Forces and potentials from energy bounds for ¹A₁, ³B₂ and ³A₁ in H₅³⁺ (fan of three triangles, R = 2 bohr)

Two electrons move in the continuum around fixed nuclei: H(2), H(3), H(4) and H(5) follow each other at steps of 60° on a circle of radius R about H(1), where R = 2. In atomic units Ĥ = h₁ + h₂ + 1/r₁₂, with h = −∇²/2 − 1/r_H(1) − 1/r_H(2) − 1/r_H(3) − 1/r_H(4) − 1/r_H(5). Energies omit the nuclear repulsion, 7·1/2 + 2·1/3.464 + 1/4 ≈ 4.327. The point group is C2v, with H(1) at (0, 0, −0.69), H(2) at (0, 2.00, −0.69) and H(3) at (0, 1.00, 1.04) and the others placed by symmetry. In each of the sectors ¹A₁ (totally symmetric), ³B₂ (transforming like y) and ³A₁, the levels are E₀ ≤ E₁ ≤ …, with each multiplet counted once. What does an enclosure of E₀ prove about the exact state?

Bounds are rounded outwards (lower ones and ρ down, upper ones up), and the factor 2λ + 2c − s is rounded up. Relative widths come from the printed numbers.

Certified lower bounds on the levels of h include −2.6395 (1a₁), −2.1237 (1b₂), −1.9738 (2a₁), −1.6323 (3a₁), −1.5298 (2b₂) and −1.2312 (4a₁). Their sums bound the levels of Ĥ, as the repulsion is positive. Bazley's projection, 1/r₁₂ ≥ (Q r₁₂ Q)⁻¹ with Q spanned by the pairs of 34 orbitals, restores part of it:

sector | some low configurations without repulsion | Bazley's E₀ ≥ | Bazley's E₁ ≥
¹A₁ | (1a₁)² −5.2790, 1a₁ 2a₁ −4.6133, 1a₁ 3a₁ −4.2718 | −4.6913 | −4.0300
³B₂ | 1a₁ 1b₂ −4.7632, 1a₁ 2b₂ −4.1693, 1b₂ 2a₁ −4.0975 | −4.3657 | −3.7676
³A₁ | 1a₁ 2a₁ −4.6133, 1a₁ 3a₁ −4.2718, 1a₁ 4a₁ −3.8707 | −4.1878 | −3.8756

A normalized ψ of K correlated Gaussians has λ = ⟨Ĥ⟩ and r = (Ĥ − λ)ψ. Even with half its kinetic energy, h is certified to stay above −3.2. So with T the electrons' kinetic energy and any s > 0, Ĥ + c ≥ (T + s)/2 for c = 6.4 + s/2. Given ρ ≤ E₁ and μ ≥ ⟨r|(Ĥ + c)⁻¹|r⟩, the weighted Temple inequality bounds λ − E₀ by ε = μ(ρ + c)/(ρ − λ). Where Bazley's bound on E₀ is closer, ε is the distance to that. The part χ of ψ orthogonal to the exact state lies above ρ and has ⟨χ|Ĥ − E₀|χ⟩ ≤ ε, so ‖χ‖² ≤ b = ε/(ρ − λ) and ⟨χ|T|χ⟩ ≤ τ = 2ε + (2λ + 2c − s)b. By hydrogen's inequality ⟨χ|1/r|χ⟩ ≤ ‖χ‖‖∇χ‖, its 1/r₁₂ is at most √(bτ), and its Σ1/r over both electrons twice that. For an operator A ≥ 0, √⟨A⟩ obeys the triangle inequality, so the exact mean lies between the two values (√⟨ψ|A|ψ⟩ ± √⟨χ|A|χ⟩)², once the larger is divided by 1 − b. Each step is rounded outwards, with μ covering the rounding of λ, and each ± has one more unit in its last digit for the rounding of the root before it.

¹A₁ has ρ = −4.03, s = 1 and c = 6.9. Some smaller bases give:

K | λ | μ | ε | b | τ | √(T in ψ) ± √τ | exact T
32 | −4.6675 | 0.00330 | 0.0149 | 0.0234 | 0.111 | 1.095 ± 0.335 | [0.5, 2.1]
64 | −4.66863 | 0.000582 | 0.00262 | 0.00411 | 0.0196 | 1.096 ± 0.141 | [0.91, 1.54]
128 | −4.668818 | 7.88×10⁻⁵ | 0.000355 | 0.000556 | 0.00264 | 1.0963 ± 0.0515 | [1.09, 1.32]

At K = 256 (120 s), λ = −4.6688431 and μ = 1.08×10⁻⁵. Rounding up, ε = 0.0000486, b = 0.0000486/0.6388431 = 7.61×10⁻⁵, τ = 2·0.0000486 + 3.47·7.61×10⁻⁵ = 0.000362 and √(bτ) = 0.000166.

A | mean in ψ | its root ± √(bound in χ) | exact mean | relative width
T | 1.20197 | 1.0963 ± 0.0192 | [1.160, 1.245] | 7.1%
1/r₁₂ | 0.53817 | 0.7336 ± 0.0130 | [0.519, 0.558] | 7.2%
Σ1/r_H(1) | 1.65945 | 1.2882 ± 0.0184 | [1.612, 1.708] | 5.8%
Σ1/r_H(2) | 1.01703 | 1.0085 ± 0.0184 | [0.980, 1.055] | 7.4%
Σ1/r_H(3) | 1.35774 | 1.1652 ± 0.0184 | [1.315, 1.402] | 6.4%

³B₂ has ρ = −3.768, s = 1 and c = 6.9. Some smaller bases give:

K | λ | μ | ε | b | τ | √(T in ψ) ± √τ | exact T
32 | −4.3565 | 0.00282 | 0.0092 | 0.0157 | 0.0827 | 1.217 ± 0.289 | [0.8, 2.4]
64 | −4.35750 | 0.000547 | 0.00291 | 0.00494 | 0.0261 | 1.218 ± 0.163 | [1.11, 1.92]
128 | −4.357685 | 7.00×10⁻⁵ | 0.000372 | 0.000631 | 0.00333 | 1.2178 ± 0.0579 | [1.34, 1.63]

At K = 256 (130 s), λ = −4.3577088 and μ = 8.93×10⁻⁶. Rounding up, ε = 0.0000475, b = 0.0000475/0.5897088 = 8.06×10⁻⁵, τ = 2·0.0000475 + 4.09·8.06×10⁻⁵ = 0.000425 and √(bτ) = 0.000186.

A | mean in ψ | its root ± √(bound in χ) | exact mean | relative width
T | 1.48296 | 1.2178 ± 0.0208 | [1.43, 1.54] | 7.4%
1/r₁₂ | 0.38417 | 0.6198 ± 0.0138 | [0.367, 0.402] | 9.1%
Σ1/r_H(1) | 1.37729 | 1.1736 ± 0.0194 | [1.332, 1.424] | 6.7%
Σ1/r_H(2) | 1.14706 | 1.0710 ± 0.0194 | [1.105, 1.190] | 7.4%
Σ1/r_H(3) | 1.27671 | 1.1299 ± 0.0194 | [1.233, 1.321] | 6.9%

³A₁ has ρ = −3.876, s = 1 and c = 6.9. Some smaller bases give:

K | λ | μ | ε | b | τ | √(T in ψ) ± √τ | exact T
32 | −4.1752 | 0.00370 | 0.0126 | 0.0422 | 0.213 | 1.258 ± 0.463 | [0.6, 3.1]
64 | −4.17656 | 0.000660 | 0.00665 | 0.0222 | 0.113 | 1.259 ± 0.338 | [0.8, 2.7]
128 | −4.17677 | 0.000112 | 0.00113 | 0.00376 | 0.0190 | 1.259 ± 0.139 | [1.25, 1.97]

At K = 256 (120 s), λ = −4.176816 and μ = 1.84×10⁻⁵. Rounding up, ε = 0.000185, b = 0.000185/0.300816 = 0.000615, τ = 2·0.000185 + 4.45·0.000615 = 0.00311 and √(bτ) = 0.00139.

A | mean in ψ | its root ± √(bound in χ) | exact mean | relative width
T | 1.58485 | 1.2589 ± 0.0559 | [1.44, 1.73] | 18%
1/r₁₂ | 0.41316 | 0.6428 ± 0.0374 | [0.366, 0.463] | 23%
Σ1/r_H(1) | 1.56929 | 1.2527 ± 0.0529 | [1.43, 1.71] | 18%
Σ1/r_H(2) | 0.95207 | 0.9757 ± 0.0529 | [0.85, 1.06] | 22%
Σ1/r_H(3) | 1.35070 | 1.1622 ± 0.0529 | [1.23, 1.48] | 19%

The total energy E is E₀ ∈ [λ − ε, λ] plus the centres' own [4.3273, 4.3274]. The virial theorem gives the force on a uniform stretch, −R dE/dR = E + ⟨T⟩:

state | E | E + ⟨T⟩ | dE/dR | the frame tends to
¹A₁ | [−0.3416, −0.3414] | [0.8184, 0.9036] | [−0.452, −0.409] | expand
³B₂ | [−0.0305, −0.0303] | [1.3995, 1.5097] | [−0.755, −0.699] | expand
³A₁ | [0.1502, 0.1506] | [1.5902, 1.8806] | [−0.95, −0.79] | expand

The exact means are ordered (with overlapping ones in braces) as follows.
T: ¹A₁ < {³B₂, ³A₁}
1/r₁₂: {³A₁, ³B₂} < ¹A₁
Σ1/r_H(1): ³B₂ < {³A₁, ¹A₁}
Σ1/r_H(2): {³A₁, ¹A₁} < ³B₂
Σ1/r_H(3): {³A₁, ³B₂, ¹A₁}